Choosing moments to bound the energy of the dication of bicyclo[6.2.0]decapentaene in the Pariser–Parr–Pople model

The neutral parent is C₁₀H₈, with the SMILES C1=CC=CC2=C(C=C1)C=C2. Its 10 carbons, numbered in that order, have one π orbital each, and the 11 bonds are 1–2–…–8, 9–10, 1–8, 5–10 and 6–9. The Hamiltonian is H = −t Σ hᵢⱼ + U Σ nᵢ↑nᵢ↓ + Σ Vᵢⱼ(nᵢ − 1)(nⱼ − 1), where hᵢⱼ = Σσ (c†ᵢσ cⱼσ + h.c.) hops along a bond. Here t = 2.4 eV and U = 11.26 eV. The geometry is idealized as flat, with bonds of 1.4 Å and regular rings. The last sum has each pair of atoms once. At r Å apart, Vᵢⱼ is Ohno's form U/√(1 + (Ur/14.4)²) rounded to 0.01 eV, which at the shortest distances gives 7.59 eV at 1.40 Å, 6.11 eV at 1.98 Å and 4.99 eV at 2.59 Å.

E₀ is the lowest energy of this finite lattice model with eight π electrons. Which of 10 families of constraints raise a lower bound on it most cheaply?

Bounds are rounded outwards (lower ones down, upper ones up). Unless stated otherwise, gaps and percentages come from the printed numbers.

The Hückel levels are ±5.605, ±4.115, ±3.480, ±1.586 and ±0.626 eV, so eight free electrons close a shell below a gap of 0.960 eV, at a total of −29.57 eV. With the interaction, the best determinant found, which breaks spin symmetry with |n↑ − n↓| up to 0.43, gives E₀ ≤ −19.128 eV, and a Lanczos vector of spin 0 over 44,100 determinants gives E₀ ≤ −20.518 eV. Their difference, 1.390 eV, serves as the correlation energy.

A ground state makes the matrix ⟨A†B⟩ positive semidefinite for A, B in any list of operators, and has ⟨A†(Σnᵢ − 8)⟩ = 0, so the least ⟨H⟩ under these conditions is a lower bound. The first list has 1, cᵢσ, nᵢ, nᵢ↑nᵢ↓, cᵢ↑cᵢ↓, the spins Sᵢ and their adjoints. Averaging over spin rotations and the symmetry (1↔2, 3↔8, 4↔7, 5↔6, 9↔10) leaves 180 unknown moments, and the bound is −28.015 eV. No state has the optimal moments found. They make atom 4 empty, single and double with probabilities p₀ = 0.120, p₁ = 0.880 and p₂ = 0.000, for which Cauchy–Schwarz limits √(⟨h₃₄⟩² + ⟨h₄₅⟩²) to √(8p₁)(√p₀ + √p₂) = 0.92, yet they have √(1.308² + 1.188²) = 1.77.

At atom 5 the equations of motion are
  [c₅↑, H] = −2.4c₄↑ − 2.4c₆↑ − 2.4c₁₀↑ + 11.26n₅↓c₅↑ + φc₅↑,
  [n₅↓c₅↑, H] = 11.26n₅↓c₅↑ + φn₅↓c₅↑ − 2.4(n₅↓c₄↑ − S⁻₅c₄↓ + c†₄↓c₅↑c₅↓) − 2.4(n₅↓c₆↑ − S⁻₅c₆↓ + c†₆↓c₅↑c₅↓) − 2.4(n₅↓c₁₀↑ − S⁻₅c₁₀↓ + c†₁₀↓c₅↑c₅↓),
where φ = 7.59(n₄ − 1) + 7.59(n₆ − 1) + 7.59(n₁₀ − 1) + 6.11(n₉ − 1) + … is the potential of the other atoms.
They suggest some of these 10 candidates, each taken together with adjoints, spin-rotated images and i ↔ j:
- Hubbard operators: nᵢ↓cᵢ↑ on the 10 atoms
- bond hops: c†ᵢσ cⱼσ′ on the 11 bonds
- spin-dressed electrons: Sᶻᵢcⱼ↑ + S⁻ᵢcⱼ↓ on the 11 bonds
- charge-dressed electrons: nᵢcⱼ↑ on the 11 bonds
- pair-dressed holes: c†ⱼ↓cᵢ↑cᵢ↓ on the 11 bonds
- spin-dressed Hubbard operators: Sᶻᵢ(nⱼ↓ − ½)cⱼ↑ + S⁻ᵢ(nⱼ↑ − ½)cⱼ↓ on the 11 bonds
- distant spin dressings: Sᶻᵢcₖ↑ + S⁻ᵢcₖ↓ on the 12 pairs i, k two bonds apart
- distant pairs: cᵢσ cₖσ′ on the 12 pairs i, k two bonds apart
- three-site density matrices: ρ ⪰ 0 on the 14 connected triples
- stationarity conditions: ⟨[H, A†B]⟩ = 0, true of any eigenstate, for A and B of the form cᵢ↑ or nᵢ↓cᵢ↑

Each round tries every candidate left. The table gives the share of the remaining gap that it closes, and in brackets the moments that it adds. Of those that close at least 2% and a third of the round's largest share, the best per added moment is kept. A row ends when its family is kept. We stop after six rounds. Figures for sets whose bounds aren't printed use unrounded values.

candidate | round 1 | round 2 | round 3 | round 4 | round 5 | round 6
Hubbard operators | 30% (70)
bond hops | 61% (258) | 50% (247)
spin-dressed electrons | 0% (213) | 5% (283) | 14% (262) | 20% (431) | 16% (368)
charge-dressed electrons | 16% (212) | 52% (282) | 29% (261)
pair-dressed holes | 17% (199) | 1% (276) | 6% (262) | 6% (445) | 5% (368) | 9% (530)
spin-dressed Hubbard operators | 0% (241) | 0.5% (283) | 2% (283) | 4% (475) | 6% (370) | 3% (534)
distant spin dressings | 0% (243) | 4% (315) | 12% (288) | 15% (500) | 12% (465) | 14% (647)
distant pairs | 0% (132) | 0% (120) | 3% (95) | 1% (95) | 0.3% (95) | 0% (95)
three-site density matrices | 52% (512) | 43% (476) | 30% (413) | 18% (357)
stationarity conditions | 0% (85) | 0% (85) | 0.1% (81) | 0.1% (81) | <0.1% (81) | <0.1% (81)

round | added | moments | largest block | seconds for the kept set | E₀ ≥ | gap/correlation energy
1 | Hubbard operators | 250 | 10 | 0.1 | −25.775 | 378%
2 | bond hops | 497 | 21 | 0.6 | −23.148 | 189%
3 | charge-dressed electrons | 758 | 21 | 1.0 | −22.379 | 134%
4 | three-site density matrices | 1115 | 21 | 2.5 | −22.050 | 110%
5 | spin-dressed electrons | 1483 | 32 | 5.8 | −21.812 | 93%
6 | distant spin dressings | 2130 | 44 | 14 | −21.637 | 81%

The spin-dressed electrons work together with the Hubbard operators: they raise the bound by under 0.001 eV in round 1, but by 0.273 eV in round 2. Once the Hubbard operators are in, the gain from pair-dressed holes falls from 1.308 eV to 0.034 eV. Leaving one family out of the final set multiplies its gap by 1.26 (Hubbard operators), 1.56 (bond hops), 1.29 (charge-dressed electrons), 1.16 (three-site density matrices), 1.20 (spin-dressed electrons) and 1.16 (distant spin dressings).

Here are some uncertified moments of the optima found, beside the symmetry-averaged trial state's. Some spin correlations are left out.

moment | round 1 | round 2 | round 6 | trial state
⟨n₁⟩ | 0.792 | 0.793 | 0.797 | 0.813
⟨n₃⟩ | 0.763 | 0.769 | 0.755 | 0.700
⟨n₄⟩ | 0.838 | 0.821 | 0.847 | 0.904
⟨n₅⟩ | 0.869 | 0.891 | 0.877 | 0.790
⟨n₉⟩ | 0.739 | 0.726 | 0.723 | 0.792
⟨n₁↑n₁↓⟩ | 0.101 | 0.096 | 0.106 | 0.121
⟨n₃↑n₃↓⟩ | 0.094 | 0.086 | 0.094 | 0.087
⟨n₄↑n₄↓⟩ | 0.115 | 0.107 | 0.127 | 0.161
⟨n₅↑n₅↓⟩ | 0.144 | 0.134 | 0.152 | 0.128
⟨n₉↑n₉↓⟩ | 0.049 | 0.039 | 0.066 | 0.096
⟨h₁₂⟩ | 1.235 | 1.188 | 1.224 | 1.359
⟨h₁₈⟩ | 1.129 | 1.116 | 1.078 | 0.960
⟨h₃₄⟩ | 1.201 | 1.168 | 1.181 | 1.260
⟨h₄₅⟩ | 1.202 | 1.177 | 1.184 | 1.149
⟨h₅₆⟩ | 0.873 | 0.870 | 0.787 | 0.978
⟨S₁·S₂⟩ | – | – | −0.220 | −0.244
⟨S₁·S₈⟩ | – | – | −0.167 | −0.111
⟨S₃·S₄⟩ | – | – | −0.204 | −0.198
⟨S₄·S₅⟩ | – | – | −0.201 | −0.165

The mean occupations per one-electron orbital, each rounded on its own, are:

level | round 1 | round 2 | round 6 | trial state
−5.605 | 1.988 | 1.981 | 1.964 | 1.969
−4.115 | 1.985 | 1.979 | 1.950 | 1.943
−3.480 | 1.970 | 1.947 | 1.933 | 1.907
−1.586 | 1.560 | 1.424 | 1.464 | 1.833
−0.626 | 0.432 | 0.554 | 0.528 | 0.118
0.626 | 0.045 | 0.078 | 0.083 | 0.120
1.586 | 0.014 | 0.021 | 0.032 | 0.058
3.480 | 0.004 | 0.011 | 0.017 | 0.022
4.115 | 0.0004 | 0.004 | 0.015 | 0.018
5.605 | 0.002 | 0.001 | 0.015 | 0.013

With the multipliers checked in interval arithmetic, the families kept give −21.637 ≤ E₀ ≤ −20.518 eV. For the plain Hubbard model on the same graph, in units of t, here is the bracket with the first list and Hubbard operators, and the share of it that one more family closes.

model | Hubbard, U = 1t | Hubbard, U = 2t | Hubbard, U = 4t
E₀ ≤ | −10.863 | −9.699 | −8.072
E₀ ≥ | −11.088 | −10.302 | −9.329
bond hops | 0% | 0.5% | 4%
spin-dressed electrons | 55% | 56% | 56%
charge-dressed electrons | 18% | 17% | 20%
pair-dressed holes | 6% | 3% | 4%
spin-dressed Hubbard operators | 4% | 6% | 12%
distant spin dressings | 47% | 41% | 38%
distant pairs | 0% | 0% | 0%
three-site density matrices | 19% | 31% | 45%
stationarity conditions | 0.2% | 0.4% | 1%